Using the spin of an open shell in a 2-RDM bound: 8 electrons in 6 orbitals of OF⁺ at 1.35 Å

OF⁺, with its nuclei 1.35 Å apart along z. We keep 8 electrons in 6 localized ROHF/cc-pVTZ orbitals of the triplet, and freeze the other 8. Filled in the mean field: 1 = s(O), 2 = py(F), 3 = σ(O–F). Half filled: 4 = px(O), 5 = py(O). Empty: 6 = σ*(O–F).

H = Σ h_pq E_pq + ½ Σ (pq|rs)(E_pq E_rs − δ_qr E_ps), where E_pq = a_p†a_q + b_p†b_q, and a and b annihilate up and down electrons. Our bounds are for this finite model, defined by these rounded integrals, with h_pq = h_qp, (pq|rs) = (qp|rs) = (rs|pq) and all others zero. All energies are in millihartree.
h11 = −5847, h22 = −4811, h33 = −5997, h44 = −5501, h55 = −5472, h66 = −5032, h13 = −371, h16 = −190, h25 = −232, h36 = −303
(11|11) = 889, (11|22) = 354, (11|33) = 583, (11|44) = 810, (11|55) = 810, (11|66) = 568, (22|22) = 881, (22|33) = 650, (22|44) = 412, (22|55) = 425, (22|66) = 671, (33|33) = 840, (33|44) = 641, (33|55) = 641, (33|66) = 756, (44|44) = 863, (44|55) = 777, (44|66) = 607, (55|55) = 863, (55|66) = 607, (66|66) = 746
(12|12) = 7, (13|13) = 47, (14|14) = 152, (15|15) = 152, (16|16) = 63, (23|23) = 37, (24|24) = 5, (25|25) = 59, (26|26) = 32, (34|34) = 30, (35|35) = 30, (36|36) = 245, (45|45) = 43, (46|46) = 31, (56|56) = 31
(11|13) = −30, (11|16) = −60, (11|25) = 103, (11|36) = 200, (22|13) = 17, (22|16) = 65, (22|25) = −123, (22|36) = −201, (33|13) = 61, (33|16) = 77, (33|25) = 2, (33|36) = −1, (44|13) = 25, (44|16) = 10, (44|25) = 85, (44|36) = 179, (55|13) = 25, (55|16) = 10, (55|25) = 101, (55|36) = 179, (66|13) = 29, (66|16) = 55, (66|25) = −22, (66|36) = −45
(12|15) = 31, (12|23) = 3, (12|26) = 4, (12|35) = 8, (12|56) = 6, (13|16) = 50, (13|25) = 7, (13|36) = 22, (14|34) = 28, (14|46) = 27, (15|23) = 20, (15|26) = 5, (15|35) = 28, (15|56) = 27, (16|25) = −10, (16|36) = −17, (23|26) = −26, (23|35) = 10, (23|56) = 19, (24|45) = 8, (25|36) = 98, (26|35) = 10, (26|56) = −2, (34|46) = 27, (35|56) = 27

How cheaply can we narrow the window on the energy E of the lowest triplet, and how much comes from its spin alone? The variational 2-RDM (two-electron reduced density matrix) lower bound, or bootstrap, is a semidefinite program. Its unknowns are the one- and two-body moments (expectation values), and it minimizes ⟨H⟩ under conditions that the true state meets. The moments that it finds, the minimizer, need not be those of any state. They can be taken real, and averaged over spin rotations and the changes of orbitals' signs that leave H unchanged. For an open shell, averaging over rotations makes the program smaller but the bound weaker. We start with the sum rules ⟨N⟩ = 8, ⟨E_pq N⟩ = 8⟨E_pq⟩ and ⟨S²⟩ = 2, and with ⟨O†O⟩ ≥ 0 for every O that removes two electrons (the P condition), adds two (Q) or moves one (G). Our plan from the start is to take the state with Sz = S in place of the average over rotations. In the first step we compare that with some cheap conditions, and then we set a target for the gap. At each later step we try further conditions, going on to larger ones, up to a limit, if none gains much. We shortlist them by their results, and from that list keep the cheapest that meets the target, or else the cheapest that gains at least nine tenths as much as the best.

For orbital 1, say, α1 = a1†a1, β1 = b1†b1, α1′ = 1 − α1, n1 = E11, m1 = 2 − n1, q1 = n1 − 1, S1 is its spin, and s1 and d1 project on single and double occupation. A configuration lists the number of electrons in each orbital. The upper bound comes from a truncated configuration-interaction (CI) trial state, here CI in the configurations 222110, 212120, 211121, 220112, 221111, 112121, 121112, 122111, 022112, 202112, 210122 and 012122, at −27785.966. Its main configurations, with their weights rounded down, are 222110 92.8%, 212120 2.1%, 211121 1.8%, 220112 1.8%, 221111 0.54%, 112121 0.32%. We build several such states with the help of full CI, which is affordable here, and pick one with a small error. Full CI also guides the search, by showing how much is left to gain. Numbers are computed in floating point unless they are called proved. Proved bounds are rounded outwards. Unproved energies and gains can be off by 1 in their last digit, as we round them so that they add up. Working uses the printed numbers, an expectation value given without working uses the unrounded moments, and a 0 may be a small number rounded.

Step 1. P, Q and G give −27796.205, which leaves a gap of 10.239. We show a few of the moments, rounded, in units of 10⁻⁴. We mostly pick ones that differ a lot from the trial state's, or that a test below depends on.
moment | meaning | trial state | minimizer
s4 | px(O) singly occupied | 10000 | 9904
q4n6 | excess electrons in px(O) times electrons in σ*(O–F) | 0 | 267
S2·S5 | spin correlation of py(F) and py(O) | 0 | −90
S3·S4 | spin correlation of σ(O–F) and px(O) | 1 | 80
E63 | an electron from σ(O–F) to σ*(O–F) | −679 | −732
E64² | a pair from px(O) to σ*(O–F) | 0 | −96
E43E64 | electrons from σ(O–F) to px(O) and from px(O) to σ*(O–F) | −404 | −1015
Against the trial state, the minimizer changes the terms of H that move no electrons by +19.44. Among the others, it saves most on moving an electron from σ(O–F) to σ*(O–F) (−13.56), then two electrons from py(F) and σ(O–F) to py(O) and σ*(O–F) (−8.06).

In this step we search separately for inequalities that involve the total spin, and reserve up to two numbered tests for them, even if other kinds of test promise more. To find the other numbered tests, we scan thousands of simple inequalities at the minimizer, and pick a few that it breaks, favouring short ones with a large estimated gain.

(1) While px(O) holds one electron, the other orbitals have spin ½ or 3/2, to make 1 in all. Then S4·S = ½(S² + S4² − (S − S4)²) is 1 or −½. So S4·S ≤ s4.
⟨S4·S⟩ = ⟨¾ s4 + S1·S4 + S2·S4 + S3·S4 + S4·S5 + S4·S6⟩ = ¾(9904) + 6 + 118 + 80 + 2365 + (−4) = 9993
⟨s4 − S4·S⟩ = 9904 − 9993 = −89, which is impossible. The trial state gives 29.3. Mixing in 89/118.3 ≈ 75% of the trial state would repair it, so alone it can close at most that much of the gap.

(2) An orbital that is empty or doubly occupied acts as a spin ½ (Anderson's pseudospin), which adding a pair flips. W = ¼[(n4 − 1)(n6 − 1) − (E46² + E64²)] is a product of the pseudospins of px(O) and σ*(O–F). It is ¼ or −¾ if neither is singly occupied, and otherwise 0. So W ≤ ¼(1 − s4).
⟨¼(1 − s4) − W⟩ = ⟨¼ + ¼ q4 − ¼ s4 − ¼ q4n6 + ½ E64²⟩ = 2500 + ¼(89) − ¼(9904) − ¼(267) + ½(−96) = −68.5, which is impossible. The trial state gives 0.

Erdahl's T2 condition is ⟨O†O + OO†⟩ ≥ 0 for any sum O of products of a creator followed by two annihilators. The three-body terms cancel.
(3) This tests the amplitude for moving an electron from σ(O–F) to σ*(O–F) with the T2 operators u = E43a6, v = E46a3 and w = E46a6, writing (u,v) for ⟨u†v + vu†⟩.
(u,u) = ⟨½ m3 + ½ n6 + ½ m3q4 − ½ m3n6 − ½ q4n6 − 2 S3·S4⟩ = 5
(v,v) = ⟨½ m3 + ½ n6 + ½ m3q4 − ½ m3n6 − ½ q4n6 − 2 S4·S6⟩ = 174
(w,w) = ⟨½ + ½ q4 − ½ n6 + d6 − ½ q4n6⟩ = 4770
(u,v) = ⟨−¼ m3 − ¼ n6 − ¼ m3q4 + ¼ m3n6 + ¼ q4n6 + S3·S4 − S3·S6 + S4·S6⟩ = 169
(u,w) = ⟨½ E63n6 + ½ E43E64⟩ = −466
(v,w) = ⟨−½ E63 + ½ E63n6 − ½ E63q4 − ½ E43E64⟩ = 921
For O = 3u − 3v + w, (O,O) = 9(5) + 9(174) + 4770 − 18(169) + 6(−466) − 6(921) = −4983, which is impossible. The trial state gives 3255.

T1 is like T2, but for products of three annihilators. Three sets in braces give the orbitals for each of O's three factors. Doublet or quartet limits O to that spin. We can ask that a few orbitals have a positive reduced density matrix, with only the electron numbers and spins that the other orbitals can complete. Its higher moments are new unknowns, shared with any other condition on those orbitals.
A condition's cost is its number of Lagrange multipliers: one for an equation or inequality, and r(r + 1)/2 for each spin block with r rows, which makes 2034 for P, Q and G. Its least eigenvalue is that of its matrix at the current minimizer, in the moments' units, with a row for each distinct product of operators. Its gain is the rise in the bound when we add it and solve again. A density matrix has a row for each allowed state. Higher moments are chosen to make the least eigenvalue as large as possible, even where kept conditions share them.
Instead of averaging over rotations, we can take the member |ψ⟩ of the multiplet with Sz = S. Its up and down moments are then separate unknowns, the sum rules say that N↑ − 5, N↓ − 3 and S₊ = Σ a_p†b_p annihilate it, and each block has one change in Sz instead of one spin.
To search for good orbitals for a type of condition, we estimate the gains of many choices, solve with up to three of the most promising, and list the best. Other candidates may just take the orbitals of a numbered test. In all we solve with 11 conditions, and list 10.
condition | cost | least eigenvalue | gain
(1) alone | 1 | – | 0.212
(1) for every choice of orbitals | 6 | – | 0.324
T2 on {4}†{6}{3,6} | 7 | −93 | 0.939
density matrix of {4,6} | 14 | −44 | 0.128
density matrix of {3,4,6} | 77 | −21 | 3.483
quartet T1 | 210 | 4.9 | 0.000
density matrix of {3,4,5,6} | 426 | −8.8 | 5.565
T1 on {3,4,5}{4,5,6}{1,3,5,6} | 650 | −128 | 3.001
doublet T2 on {1,3,6}†{4,5}{1,3,5,6} | 1035 | −170 | 3.749
P, Q and G for Sz = S | 5772 | – | 7.935
Taking Sz = S gains most in this table, but we put a low cap on the others' cost. Adding all of T1 instead would gain 4.179 at a cost of 2695. As planned, we take Sz = S from now on, and the gap falls to 2.304. We set a target of 0.3.

Step 2. The unit is now 10⁻⁵.
moment | meaning | trial state | minimizer
m2 | holes in py(F) | 4526 | 5339
q5 | excess electrons in py(O) | 4385 | 5167
α2 − β2 | spin density of py(F) | 4337 | 5099
α5 − β5 | spin density of py(O) | 95388 | 94578
E63 | an electron from σ(O–F) to σ*(O–F) | −6789 | −7200

Spin-resolved P, Q and G count only the part of O|ψ⟩ whose spin equals its Sz = M ≥ 0. With O′ = [S₊, O] and O″ = [S₊, O′], its squared norm is ⟨O†O⟩ − ⟨O′†O′⟩/(2M + 2) + ⟨O″†O″⟩/(2(2M + 2)(2M + 3)).
(4) O = b3†b6† leads to M = 0, and has O′ = b3†a6† + a3†b6† and O″ = 2 a3†a6†.
⟨O†O⟩ = ⟨β3′ − β3′β6⟩ = 3496 − 3328 = 168
⟨O′†O′⟩ = ⟨α3′ + β3′ − β3′α6 − α3′β6 − 2 a3†b6†b3a6⟩ = 3175 + 3496 − 2198 − 1921 − 2(1048) = 456
⟨O″†O″⟩ = ⟨4 α3′ − 4 α3′α6⟩ = 4(3175) − 4(3175) = 0
So the part with that spin has a squared norm proportional to 12⟨O†O⟩ − 6⟨O′†O′⟩ + ⟨O″†O″⟩ = 12(168) − 6(456) + 0 = −720, which is impossible. The trial state gives 202. So alone it can close at most 720/922 ≈ 78% of the gap.

(5) X = β3′ + α4 + α5 − β6 − 1 takes integer values, so X(X − 1) ≥ 0.
⟨½X(X − 1)⟩ = ⟨1 − β3′ − α4 − α5 + 2 β6 + β3′α4 + β3′α5 − β3′β6 + α4α5 − α4β6 − α5β6⟩ = 100000 − 3496 − 99828 − 99872 + 2(3685) + 3347 + 3420 − 3328 + 99701 − 3682 − 3682 = −50, which is impossible. The trial state gives 22. So alone it can close at most 50/72 ≈ 69% of the gap.

T2′ extends T2 by letting each of its two squares add its own single annihilators, on any of the same orbitals, to O. Braces limit O to some orbitals.
We solve with 15 conditions, and list 10.
condition | cost | least eigenvalue | gain
(4) alone | 1 | – | 0.034
(5) alone | 1 | – | 0.028
density matrix of {2,3,6} | 116 | – | 0.165
T1 on {2}{1,3,6}{1,3,6} | 168 | −344 | 0.570
T2′ on {4,6} | 216 | −32 | 0.006
T1 on {1,2,3,6} | 620 | −344 | 0.696
T2 on {1,3,6}†{2}{1,3,6} | 846 | −370 | 0.524
spin-resolved Q | 906 | −96 | 0.136
spin-resolved P | 906 | 14 | 0.000
spin-resolved G | 3960 | −72 | 0.319
We keep T1 on {1,2,3,6}, and the gap falls to 1.608.

Step 3. The unit is now 10⁻⁴.
moment | meaning | trial state | minimizer
m2 | holes in py(F) | 453 | 517
s5 | py(O) singly occupied | 9561 | 9504
α2 − β2 | spin density of py(F) | 434 | 485
α5 − β5 | spin density of py(O) | 9539 | 9480
E52E63 | electrons from py(F) to py(O) and from σ(O–F) to σ*(O–F) | −1844 | −1993

(6) This tests the amplitude for moving two electrons from py(F) and σ(O–F) to py(O) and σ*(O–F) with the T2 operators u = a3†b2b3, v = a6†b2b6, w = a3†b1b2 and x = a3†b5b6.
(u,u) = ⟨β2α3′β3 + β2′α3β3′⟩ = ⟨α3′ − β2′α3′ + β2′β3′ − α3′β3′⟩ = 99
(v,v) = ⟨β2α6′β6 + β2′α6β6′⟩ = ⟨β6 + β2′α6 − β2′β6 − α6β6⟩ = 165
(w,w) = ⟨β1β2α3′ + β1′β2′α3⟩ = ⟨α3′ + β1′β2′ − β1′α3′ − β2′α3′⟩ = 201
(x,x) = ⟨α3′β5β6 + α3β5′β6′⟩ = ⟨1 − α3′ − β5 − β6 + α3′β5 + α3′β6 + β5β6⟩ = 9256
(u,v) = ⟨−a3†b6†b3a6⟩ = −92
(u,w) = ⟨b3†b1β2′ − b3†b1α3′⟩ = −3
(u,x) = ⟨b5†b6†b3b2⟩ = −940
(v,w) = ⟨a3†b6†b1a6⟩ = −43
(v,x) = ⟨−a6†b5†b2a3⟩ = 1051
(w,x) = ⟨b5†b6†b2b1⟩ = −389
For O = 14u − 4v + 3w + 2x, (O,O) = 196(99) + 16(165) + 9(201) + 4(9256) − 112(−92) + 84(−3) + 56(−940) − 24(−43) − 16(1051) + 12(−389) = −2163, which is impossible. The trial state gives 766. So alone it can close at most 2163/2929 ≈ 74% of the gap.

We solve with 15 conditions, and list 11.
condition | cost | least eigenvalue | gain
(6) alone | 1 | – | 0.142
(6) with any coefficients | 10 | −9.9 | 0.143
density matrix of {1,3,6} | 116 | – | 0.044
T1 on {2}{1,3,6}{1,3,6} | 168 | 0 | 0.000
T2′ on {4,5} | 216 | −0.77 | 0.000
T2 on {3,6}†{2}{1,3,6} | 384 | −3.8 | 0.015
T1 on {2,5}{3,6}{1,3,6} | 548 | −18 | 0.374
T1 on {2,3,5,6} | 620 | −6.5 | 0.049
spin-resolved Q | 906 | −8.1 | 0.091
spin-resolved P | 906 | 0.60 | 0.000
spin-resolved G | 3960 | −6.9 | 0.157
The last addition has cut the gain of T1 on {2}{1,3,6}{1,3,6} from 0.570 to 0.000. We keep T1 on {2,5}{3,6}{1,3,6}, and the gap falls to 1.234.

Step 4.
moment | meaning | trial state | minimizer
m2 | holes in py(F) | 453 | 510
m2q5 | holes in py(F) times excess electrons in py(O) | 439 | 483
α2 − β2 | spin density of py(F) | 434 | 459
α5 − β5 | spin density of py(O) | 9539 | 9488
E63 | an electron from σ(O–F) to σ*(O–F) | −679 | −716
Against the trial state, the minimizer changes the terms of H that move no electrons by +4.89. Among the others, it saves most on moving an electron from σ(O–F) to σ*(O–F) (−1.94), then two electrons from py(F) and σ(O–F) to py(O) and σ*(O–F) (−1.72), then an electron from s(O) to σ*(O–F) (−0.92).

(7) O = 3 b1†b6† + b1†b3† leads to M = 0, and has O′ = b1†a3† + a1†b3† + 3 b1†a6† + 3 a1†b6† and O″ = 2 a1†a3† + 6 a1†a6†.
⟨O†O⟩ = ⟨9 β1′ + β1′β3′ − 9 β1′β6 − 6 b6†b3β1′⟩ = 9(48) + 6 − 9(44) − 6(2) = 30
⟨O′†O′⟩ = ⟨9 α1′ + 9 β1′ + β1′α3′ + α1′β3′ − 2 a1†b3†b1a3 − 9 β1′α6 − 9 α1′β6 − 18 a1†b6†b1a6 − 6 a6†b1†b3a1 − 6 a6†a3β1′ − 6 b6†b3α1′ − 6 a1†b6†b1a3⟩ = 9(51) + 9(48) + 8 + 9 − 2(8) − 9(31) − 9(22) − 18(15) − 6(3) − 6(−3) − 6(5) − 6(−6) = 151
⟨O″†O″⟩ = ⟨36 α1′ + 4 α1′α3′ − 36 α1′α6 − 24 a6†a3α1′⟩ = 36(51) + 4(0) − 36(51) − 24(0) = 0
So the part with that spin has a squared norm proportional to 12⟨O†O⟩ − 6⟨O′†O′⟩ + ⟨O″†O″⟩ = 12(30) − 6(151) + 0 = −546, which is impossible. The trial state gives 4.8.

(8) X = α5 + β5 + α6 − β2′ − 1 takes integer values, so X(X − 1) ≥ 0.
⟨½X(X − 1)⟩ = ⟨1 + 2 β2′ − α5 − β5 − α6 − β2′α5 − β2′β5 − β2′α6 + α5β5 + α5α6 + β5α6⟩ = 10000 + 2(484) − 9981 − 493 − 411 − 481 − 482 − 157 + 479 + 392 + 163 = −3, which is impossible. The trial state gives 2.4. So alone it can close at most 3/5.4 ≈ 56% of the gap.

We solve with 19 conditions, and list 12. From a long list like this one we also drop some at random, but never the best of all.
condition | cost | least eigenvalue | gain
(8) alone | 1 | – | 0.009
(7) alone | 1 | – | 0.068
density matrix of {2,5,6} | 116 | – | 0.091
T2′ on {2,5} | 216 | −2.4 | 0.004
density matrices of all pairs | 315 | – | 0.013
T2 on {4}†{2,3}{2,3,5,6} | 336 | −2.9 | 0.011
T1 on {2,5}{1,3,6}{1,3,6} | 642 | −13 | 0.297
spin-resolved P | 906 | 0 | 0.000
spin-resolved Q | 906 | −9.2 | 0.198
T1 on {1,3,6}{1,2,3,5}{2,3,5,6} | 2462 | −13 | 0.390
T1 on {1,2,3,5,6} | 2660 | −14 | 0.398
spin-resolved G | 3960 | −6.2 | 0.213
The last addition has raised the gain of spin-resolved Q from 0.091 to 0.198. We keep T1 on {1,3,6}{1,2,3,5}{2,3,5,6}, and the gap falls to 0.844.

Step 5.
moment | meaning | trial state | minimizer
m2 | holes in py(F) | 453 | 507
α5 − β5 | spin density of py(O) | 9539 | 9495
α6 − β6 | spin density of σ*(O–F) | 33 | 58
E63 | an electron from σ(O–F) to σ*(O–F) | −679 | −710
E52E63 | electrons from py(F) to py(O) and from σ(O–F) to σ*(O–F) | −1844 | −1914

(9) O = b1†b6† + b3†b6† leads to M = 0, and has O′ = b1†a6† + b3†a6† + a1†b6† + a3†b6† and O″ = 2 a1†a6† + 2 a3†a6†.
⟨O†O⟩ = ⟨β1′ + β3′ − β1′β6 − β3′β6 − 2 b3†b1 + 2 b3†b1β6⟩ = 46 + 336 − 40 − 315 − 2(75) + 2(80) = 37
⟨O′†O′⟩ = ⟨α1′ + β1′ + α3′ + β3′ − β1′α6 − α1′β6 − 2 a1†b6†b1a6 − β3′α6 − α3′β6 − 2 a3†b6†b3a6 − 2 a3†a1 − 2 b3†b1 − 2 a6†b3†b6a1 + 2 b3†b1α6 + 2 a3†a1β6 − 2 a3†b6†b1a6⟩ = 48 + 46 + 297 + 336 − 30 − 20 − 2(14) − 222 − 191 − 2(87) − 2(89) − 2(75) − 2(−55) + 2(42) + 2(47) − 2(−39) = 100
⟨O″†O″⟩ = ⟨4 α1′ + 4 α3′ − 4 α1′α6 − 4 α3′α6 − 8 a3†a1 + 8 a3†a1α6⟩ = 4(48) + 4(297) − 4(48) − 4(297) − 8(89) + 8(89) = 0
So the part with that spin has a squared norm proportional to 12⟨O†O⟩ − 6⟨O′†O′⟩ + ⟨O″†O″⟩ = 12(37) − 6(100) + 0 = −156, which is impossible. The trial state gives 14.

(10) This tests the amplitude for moving two electrons from py(F) and σ(O–F) to py(O) and σ*(O–F) with the T2 operators u = a3†b2b3, v = a3†b1b2, w = a3†b5b6 and x = a6†b2b6.
(u,u) = ⟨β2α3′β3 + β2′α3β3′⟩ = ⟨α3′ − β2′α3′ + β2′β3′ − α3′β3′⟩ = 93
(v,v) = ⟨β1β2α3′ + β1′β2′α3⟩ = ⟨α3′ + β1′β2′ − β1′α3′ − β2′α3′⟩ = 197
(w,w) = ⟨α3′β5β6 + α3β5′β6′⟩ = ⟨1 − α3′ − β5 − β6 + α3′β5 + α3′β6 + β5β6⟩ = 9281
(x,x) = ⟨β2α6′β6 + β2′α6β6′⟩ = ⟨β6 + β2′α6 − β2′β6 − α6β6⟩ = 169
(u,v) = ⟨b3†b1β2′ − b3†b1α3′⟩ = −7
(u,w) = ⟨b5†b6†b3b2⟩ = −893
(u,x) = ⟨−a3†b6†b3a6⟩ = −87
(v,w) = ⟨b5†b6†b2b1⟩ = −349
(v,x) = ⟨a3†b6†b1a6⟩ = −39
(w,x) = ⟨−a6†b5†b2a3⟩ = 1013
For O = 9u + 2v + w − x, (O,O) = 81(93) + 4(197) + 9281 + 169 + 36(−7) + 18(−893) − 18(−87) + 4(−349) − 4(−39) − 2(1013) = −255, which is impossible. The trial state gives 100.

We solve with 15 conditions, and list 11.
condition | cost | least eigenvalue | gain
(9) alone | 1 | – | 0.083
(10) with any coefficients | 10 | −3.7 | 0.038
density matrix of {2,5,6} | 116 | – | 0.040
density matrices of all pairs | 315 | – | 0.006
spin-resolved P | 906 | 0 | 0.000
spin-resolved Q | 906 | −6.3 | 0.145
T2′ on {1,3,6} | 1896 | −1.6 | 0.010
T1 on {1,2,3,5,6} | 2660 | −4.7 | 0.008
T1 on {1,3,4,5,6} | 2660 | −2.1 | 0.015
spin-resolved G | 3960 | −4.4 | 0.177
T2 on {1,2,3,5,6}†{2,5}{2,3,5,6} | 7960 | −7.9 | 0.286
We keep T2 on {1,2,3,5,6}†{2,5}{2,3,5,6}, and the gap falls to 0.558.

Step 6. The unit is now 10⁻⁵.
moment | meaning | trial state | minimizer
q4q5 | excess electrons in px(O) times excess electrons in py(O) | 0 | −55
α5 − β5 | spin density of py(O) | 95388 | 95070
α6 − β6 | spin density of σ*(O–F) | 331 | 533
S2·S5 | spin correlation of py(F) and py(O) | 0 | −86
E63 | an electron from σ(O–F) to σ*(O–F) | −6789 | −7034

(11) X = α4 + β4 + β5 − 1 takes integer values, so X(X − 1) ≥ 0.
⟨½X(X − 1)⟩ = ⟨1 − α4 − β4 − β5 + α4β4 + α4β5 + β4β5⟩ = 100000 − 99829 − 254 − 4723 + 86 + 4676 + 1 = −43, which is impossible. The trial state gives 0.

We solve with 12 conditions, and list 9.
condition | cost | least eigenvalue | gain
density matrix of {4,5} | 21 | – | 0.029
(11) for every choice of orbitals | 30 | – | 0.027
density matrices of all pairs | 315 | – | 0.029
spin-resolved Q | 906 | −62 | 0.110
spin-resolved P | 906 | 0 | 0.000
T2′ on {1,3,6} | 1896 | −14 | 0.016
T1 on {2,3,4,5,6} | 2660 | −45 | 0.031
spin-resolved G | 3960 | −44 | 0.119
T2 on {1,2,3,5,6}†{3,6}{1,2,3,6} | 7960 | −29 | 0.180
The last addition has raised the gain of the density matrices of all pairs from 0.006 to 0.029. We keep T2 on {1,2,3,5,6}†{3,6}{1,2,3,6}, and the gap falls to 0.378.

We stop here, at our limit of six steps.

The bound falls short of the target. All three spin-resolved conditions, in place of our additions, would leave 1.966. Leaving out each addition in turn would lose 0.000, 0.000, 0.192, 0.033 and 0.180. For comparison, P, Q and G for Sz = S would leave 0.812 with all of T1 at a cost of 8610, or 0.129 with all of T2′ at a cost of 109632.

For the conditions that we kept, the Lagrange multipliers write H as a constant plus terms with nonnegative expectation values (a sum-of-squares certificate, too long to print). Rounding them and the trial state, checking in exact arithmetic and rounding the result outwards proves −27786.344 ≤ E ≤ −27785.965.
Evaluating the certificate in the trial state shows where the remaining gap is, rounded so as to add up: 0.070 in Q, 0.094 in G, 0.002 in T1 on {2,5}{3,6}{1,3,6}, 0.090 in T1 on {1,3,6}{1,2,3,5}{2,3,5,6}, 0.026 in T2 on {1,2,3,5,6}†{2,5}{2,3,5,6} and 0.096 in T2 on {1,2,3,5,6}†{3,6}{1,2,3,6}. The other conditions have under 0.001 each. Full CI gives −27786.095, so 0.129 of the gap is the trial state's own error.